Weighted cluster bounds for the Hubbard model of poly(2,5-cyclopentadienonylene vinylidene)

An infinite chain of C7H4O units is modelled by one π orbital on each of the sites A, B, C, D, E, G, L (carbon); F (carbonyl oxygen). Each cell's bonds, with the far end's cell offset in brackets, are of six types:
  α: A–B, C–D, with t = 2.6
  β: E–F, with t = 2.6
  γ: G–L, with t = 2.6
  δ: A–E, D–E, with t = 2.2
  ζ: B–C, with t = 2.2
  θ: D–G, G–A(1), with t = 2.2
Coordination numbers are 3 for A, D, E and G, 2 for B and C, and 1 for F and L.

  H = −Σ_bonds t T_ij + Σ_sites [(U/2) q_i² + ε q_i],

with T_ij = Σ_σ (c†_iσ c_jσ + h.c.) and q_i = n_i − 1. Here U = 5; ε = 0 on A, B, C, D, E, G and L; ε = −2.4 on F. Energies are in eV. There is n = 1 electron per site, and e is the ground-state energy per site. How well do clusters of 2 to 7 sites, and stars, bound e from below?

Bounds are rounded outwards (lower ones down, upper ones up), and levels are rounded down unless marked “about”. Unless stated otherwise, gaps and percentages come from the printed numbers.

Single bonds. Sharing each site's terms equally among its bonds writes H − μ Σ q_i, with μ = −2, as a sum of two-site operators h.
  α, 2 per cell (1 = A, 2 = B): h = −2.6 T_12 + (5/6) q_1² + 1.25 q_2² + (2/3) q_1 + q_2. Its lowest level, with two electrons, is −4.2687.
  β, 1 per cell (1 = E, 2 = F): h = −2.6 T_12 + (5/6) q_1² + 2.5 q_2² + (2/3) q_1 − 0.4 q_2. Its lowest level, with two electrons, is −3.8495.
  γ, 1 per cell (1 = G, 2 = L): h = −2.6 T_12 + (5/6) q_1² + 2.5 q_2² + (2/3) q_1 + 2 q_2. Its lowest level, with two electrons, is −3.8808.
  δ, 2 per cell (1 = A, 2 = E): h = −2.2 T_12 + (5/6)(q_1² + q_2²) + (2/3)(q_1 + q_2). Its lowest level, with two electrons, is −3.6449.
  ζ, 1 per cell (1 = B, 2 = C): h = −2.2 T_12 + 1.25(q_1² + q_2²) + (q_1 + q_2). Its lowest level, with two electrons, is −3.3242.
  θ, 2 per cell (1 = D, 2 = G): the same h as δ.
A cell has ⟨Σ q_i⟩ = 0, so e ≥ [2 × (−4.2687) − 3.8495 − 3.8808 + 2 × (−3.6449) − 3.3242 + 2 × (−3.6449)]/8 ≥ −4.2715.

Stars. Give each site its own terms, with μ = −0.5, and half of each of its bonds. Its neighbours then enter through a single orbital 2, with hopping ½√(Σt²).
  A and D: Σt² = 2.6² + 2 × 2.2², so h = −√4.11 T_12 + 2.5 q_1² + 0.5 q_1, with lowest level −3.0090 at N = 2.
  B and C: Σt² = 2.6² + 2.2², so h = −√2.9 T_12 + 2.5 q_1² + 0.5 q_1, with lowest level −2.3949 at N = 2.
  E: Σt² = 2.6² + 2 × 2.2², so h = −√4.11 T_12 + 2.5 q_1² + 0.5 q_1, with lowest level −3.0090 at N = 2.
  F: Σt² = 2.6², so h = −1.3 T_12 + 2.5 q_1² − 1.9 q_1, with lowest level −1.8930 at N = 2.
  G: Σt² = 2.6² + 2 × 2.2², so h = −√4.11 T_12 + 2.5 q_1² + 0.5 q_1, with lowest level −3.0090 at N = 2.
  L: Σt² = 2.6², so h = −1.3 T_12 + 2.5 q_1² + 0.5 q_1, with lowest level −1.6521 at N = 2.
So e ≥ [2 × (−3.0090) + 2 × (−2.3949) − 3.0090 − 1.8930 − 3.0090 − 1.6521]/8 ≥ −2.5464.

Upper bounds come from trial states. Uncorrelated sites, filled at random so as to minimize just the on-site terms, have energy 0. A Hartree–Fock state (local spins up to 0.11, hardly any net spin) gives e ≤ −1.9088. Matrix-product states of bond dimension 16, 40 and 100 give e ≤ −2.0813, −2.1122 and −2.1142. A gap is the distance from a lower bound to −2.1142, relative to the energy 2.1142 gained over the uncorrelated sites.

Anderson's clusters. Averaging a ground state over the lattice's symmetries keeps its energy and gives equivalent terms equal means. The equivalent sites are A ~ D and B ~ C. So if a cluster operator h has the same total coefficient, for each type of term, as one cell of H − μ Σ q_i, then 8e = ⟨h⟩, which is at least the lowest level λ of h over all sectors of particle number and Sᶻ. Each bound has its own best μ, and a cluster's means refer to a mixture of the lowest states of h with the right density. Several clusters (I, II, …) may share h, and then their λ add. In equal sharing, each of them counts once for every symmetric copy that it has per cell. The table gives the lower bound on e when each total is shared equally, and when the shares are optimized. Sites are named by position, so B1 is site B of cell 1.
row | sites | shape | bonds | largest sector | equal weights | optimized | gap | seconds
(a) | A0 B0 E0; D0 G0 L0; A0 E0 F0; A0 B0 C0 | path; path; path; path | 1α 1δ; 1γ 1θ; 1β 1δ; 1α 1ζ | 9 | −2.9679 | −2.8948 | 37% | 0.4
(b) | A0 B0 C0; A0 E0 F0; D0 G0 L0 | path; path; path | 1α 1ζ; 1β 1δ; 1γ 1θ | 9 | −3.1439 | −3.0505 | 44% | 0.4
(c) | C0 D0 E0 G0; A0 D0 E0 F0; D0 G0 L0 A1; A0 B0 C0 D0 | star; star; star; path | 1α 1δ 1θ; 1β 2δ; 1γ 2θ; 2α 1ζ | 36 | −2.5748 | −2.3661 | 12% | 1
(d) | C0 D0 E0 F0 G0; B0 C0 D0 G0 L0; A0 D0 E0 G0 A1 | tree; path; path | 1α 1β 1δ 1θ; 1α 1γ 1ζ 1θ; 2δ 2θ | 100 | −2.8615 | −2.5016 | 18% | 3
(e) | B0 C0 D0 E0 G0; D0 E0 F0 G0 L0; A0 D0 E0 G0 A1 | tree; path; path | 1α 1δ 1ζ 1θ; 1β 1γ 1δ 1θ; 2δ 2θ | 100 | −2.8474 | −2.5110 | 19% | 3
(f) | C0 D0 E0 F0 G0 L0; A0 B0 C0 D0 E0 F0; C0 D0 G0 L0 A1 B1 | tree; 5-ring, one dangling site; tree | 1α 1β 1γ 1δ 1θ; 2α 1β 2δ 1ζ; 2α 1γ 2θ | 400 | −2.4969 | −2.2463 | 6.2% | 6
(g) | B0 C0 D0 E0 F0 G0; A0 D0 E0 G0 L0 A1 | tree; tree | 1α 1β 1δ 1ζ 1θ; 1γ 2δ 2θ | 400 | −2.7105 | −2.3871 | 13% | 6
(h) | B0 C0 D0 E0 F0 G0 L0; A0 B0 C0 D0 E0 G0 A1 | tree; 5-ring, two dangling sites | 1α 1β 1γ 1δ 1ζ 1θ; 2α 2δ 1ζ 2θ | 1225 | −2.5457 | −2.3357 | 10% | 8
(i) | B0 C0 D0 E0 F0 G0 L0; A0 D0 E0 F0 G0 L0 A1 | tree; tree | 1α 1β 1γ 1δ 1ζ 1θ; 1β 1γ 2δ 2θ | 1225 | −2.5378 | −2.3081 | 9.2% | 8
With equal weights (d), (e), (g), (h) and (i) each lose to some smaller cluster. Optimized, (c) with 4 sites beats every equal-weight row.

Number the sites as listed, from 1. Row (b) has bonds α 12, ζ 23 in I, β 23, δ 12 in II and γ 23, θ 12 in III. In its certificate, at μ = −0.22, h is the sum over rows of the coefficient times the average of the operators.
operators | equal share | mean at equal shares (uncertified) | optimized coefficient, rounded
q_i² on A and D, total 5:
  I: q_1² | 1/3 | 0.40 | 1.53
  II: q_1² | 1/3 | 0.38 | 1.74
  III: q_1² | 1/3 | 0.38 | 1.73
q_i² on B and C, total 5:
  I: q_2² | 1/2 | 0.41 | 5.04
  I: q_3² | 1/2 | 0.07 | −0.04
q_i on A and D, total 0.44:
  I: q_1 | 1/3 | 0.02 | 0.36
  II: q_1 | 1/3 | −0.04 | −0.28
  III: q_1 | 1/3 | 0.02 | 0.36
q_i on B and C, total 0.44:
  I: q_2 | 1/2 | −0.01 | 0.5
  I: q_3 | 1/2 | −0.003 | −0.06
The terms that leave no choice add −5.2 T_12 − 2.2 T_23 on I; −2.6 T_23 − 4.4 T_12 + 2.5 q_2² + 2.5 q_3² − 2.18 q_3 + 0.22 q_2 on II; −2.6 T_23 − 4.4 T_12 + 2.5 q_2² + 2.5 q_3² + 0.22 q_2 + 0.22 q_3 on III.
With 0, 1, 2, … electrons the lowest levels are about 5.73, −2.96, −8.457, −8.464, −8.467, −2.23, 7.33 on I; 8.98, 1.18, −5.33, −8.007, −8.009, −2.63, 4.50 on II; 5.93, −1.15, −6.71, −7.933, −6.18, −0.08, 7.53 on III. The proved minima give e ≥ [−8.4669 − 8.0089 − 7.9333]/8 ≥ −3.0512. A separate certificate, not shown, has less rounded coefficients, and its own minima over all particle numbers give −3.0505. Equal weights let ⟨q_2²⟩ in I exceed ⟨q_3²⟩ in I by 0.34, and the optimum brings both to about 0.37.

Reweighting (b) gains 0.0934, or 9.1% of its gap at equal weights. By the unrounded bounds of separate runs, reweighting only q_i² gives 94% of that gain and only q_i gives 2%.

The gap 0.9363 of (b) splits among the terms of H by the difference of their uncertified means:
term | coefficient per site | mean in the bound | in the best trial state | part of the gap
T_ij on α bonds | −0.65 | 1.7776 | 1.5060 | 0.1765
T_ij on β bonds | −0.325 | 0.8466 | 1.6345 | −0.2561
T_ij on γ bonds | −0.325 | 0.8013 | 1.5536 | −0.2445
T_ij on δ bonds | −0.55 | 1.7469 | 0.5874 | 0.6377
T_ij on θ bonds | −0.55 | 1.7766 | 0.6943 | 0.5953
q_i² on B and C | 0.625 | 0.3684 | 0.3330 | −0.0221
q_i² on F | 0.3125 | 0.1639 | 0.3251 | 0.0504
q_i² on L | 0.3125 | 0.1251 | 0.2904 | 0.0517
q_i on F | −0.3 | 0.0881 | 0.1422 | −0.0162
Four smaller terms, not listed, make up −0.0365. These approximate parts add up to 0.9362.

Result: −2.2463 ≤ e ≤ −2.1142 eV, a gap of 6.2%. The lower bound comes from row (f), by a separate certificate that is not shown. The best mean-field energy found, −1.9088, is too high by 0.2054 to 0.3375.